An exciton in a polarizable monolayer in a magnetic field

The Rytova–Keldysh attraction with screening length r₀ = 1 is v = ∫₀^∞ e^(−t) dt/√(r² + t²). In excitonic units the relative motion in the continuum plane has H = −½∇² + V, with V = −v + 0.0002r² for equal masses and zero pseudomomentum in a field B = 0.04. Enclose E, the lowest level with angular momentum m = 3.

Bounds are rounded outwards (lower ones down, upper ones up), and coefficients so as to lower each tangent and raise the parabola. Gaps and percentages come from the printed numbers.

On radial functions, with measure r dr, H = −½(d²/dr² + (1/r)d/dr) + 4.5/r² + V. Near 0, v ≈ ln(1.123/r) + r, and far out v ≈ 1/r − 1/r³. Since V ≥ −1/r, the Coulomb level with no nodes, n = 7/2, gives E ≥ −1²/(2·3.5²) = −2/49. V is convex in 1/r, so it lies above its tangent at r = 9.5, 0.0521 − 1.314/r. Hence E ≥ 0.0521 − 1.314²/(2·3.5²) ≥ −0.0184. V is concave in r², so it lies below the parabola −0.1346 + 0.0005673r² that touches at r = 11. Its frequency is ω = √0.0011346, so E ≤ −0.1346 + 4ω ≤ 0.0002.

The positive function ψ = r³ (r + 49)^(43.61) exp(−1.12r) has
  Hψ/ψ = V − 0.6272 + 0.805/r + 51.9582/(r + 49) − 929.11105/(r + 49)².
Interval arithmetic shows that this exceeds −0.0123 everywhere, so by Barta's theorem E does too.
Some values, each from the unrounded v:
r | r·v | V | tangent | parabola | Hψ/ψ
0.3 | 0.470 | −1.57 | −4.33 | −0.135 | 1.16
1 | 0.755 | −0.754 | −1.26 | −0.134 | 0.0909
3 | 0.930 | −0.308 | −0.386 | −0.129 | −0.0116
5 | 0.968 | −0.189 | −0.211 | −0.120 | −0.0113
8 | 0.986 | −0.110 | −0.112 | −0.0983 | −0.0115
10 | 0.991 | −0.0791 | −0.0793 | −0.0779 | −0.0120
20 | 0.998 | 0.0301 | −0.0136 | 0.0923 | 0.00104
30 | 0.999 | 0.147 | 0.00830 | 0.376 | 0.0552
50 | 1.00 | 0.480 | 0.0258 | 1.28 | 0.299

Temple's E ≥ ⟨H⟩ − variance/(ρ − ⟨H⟩) needs a floor ρ under all but one level of m = 3. The tangent at r = 12, with n = 9/2, gives 0.0853 − 1.673²/(2·4.5²) ≥ 0.0161. That is used as ρ. The trial φ = r³ (1 + 0.48r)exp(−0.48r) has Hφ = r³ (0.9216 − 0.055296r)exp(−0.48r) + Vφ, so ⟨H⟩ ≈ 0.0768 − 0.1100 + 0.0223 = −0.0109, the first term being kinetic, with variance 3.95e-5. Subtracting 3.95e-5/0.027 gives E ≥ −0.0124.

Lehmann's and Ritz's bounds from r³ (1 + αr)exp(−αr), with a geometric sequence of α chosen afresh in each row. The moments (uncertified) are Ritz's, and the variance is that of the mixture with the highest Temple bound. Gaps are relative to the last ⟨v⟩.
functions | first α | ratio | ⟨r⟩ | ⟨v⟩ | variance | lower | upper | gap/⟨v⟩ | seconds, given the α
1 | 0.48 | – | 10.0 | 0.110 | 3.9e-5 | −0.0124 | −0.0109 | 0.014 | 0.004
2 | 0.33 | 1.3 | 10.2 | 0.107 | 2.3e-5 | −0.01187 | −0.01112 | 0.0069 | 0.004
3 | 0.54 | 1.2 | 10.1 | 0.108 | 5.7e-6 | −0.01146 | −0.01124 | 0.0020 | 0.008
5 | 0.4 | 1.2 | 10.1 | 0.108 | 2.0e-6 | −0.011358 | −0.011289 | 6.4e-4 | 0.007
8 | 0.3 | 1.2 | 10.1 | 0.108 | 3.6e-8 | −0.0113011 | −0.0112997 | 1.3e-5 | 0.009
12 | 0.2 | 1.2 | 10.1 | 0.108 | 2.5e-9 | −0.011299959 | −0.011299868 | 8.4e-7 | 0.01
17 | 0.08 | 1.2 | 10.1 | 0.108 | 4.1e-10 | −0.011299889 | −0.011299873 | 1.5e-7 | 0.02

So −0.011299889 ≤ E ≤ −0.011299873. Half of the variance comes from r < 11 with one function, and from r < 16 with 17. Relative to ⟨v⟩, the earlier lower bounds fall short of the best upper one by 27% (Coulomb), 6.6% (tangent) and 0.93% (Barta).

Varying B:
B | tangent | parabola | lower | upper
0.014 | −0.03685 | −0.0253 | −0.03511 | −0.03510
0.028 | −0.0283 | −0.013 | −0.02371 | −0.02370
0.04 | −0.0184 | 0.0002 | −0.01130 | −0.01129
0.056 | −0.0034 | 0.02 | 0.00750 | 0.00751
0.112 | 0.0601 | 0.099 | 0.08406 | 0.08408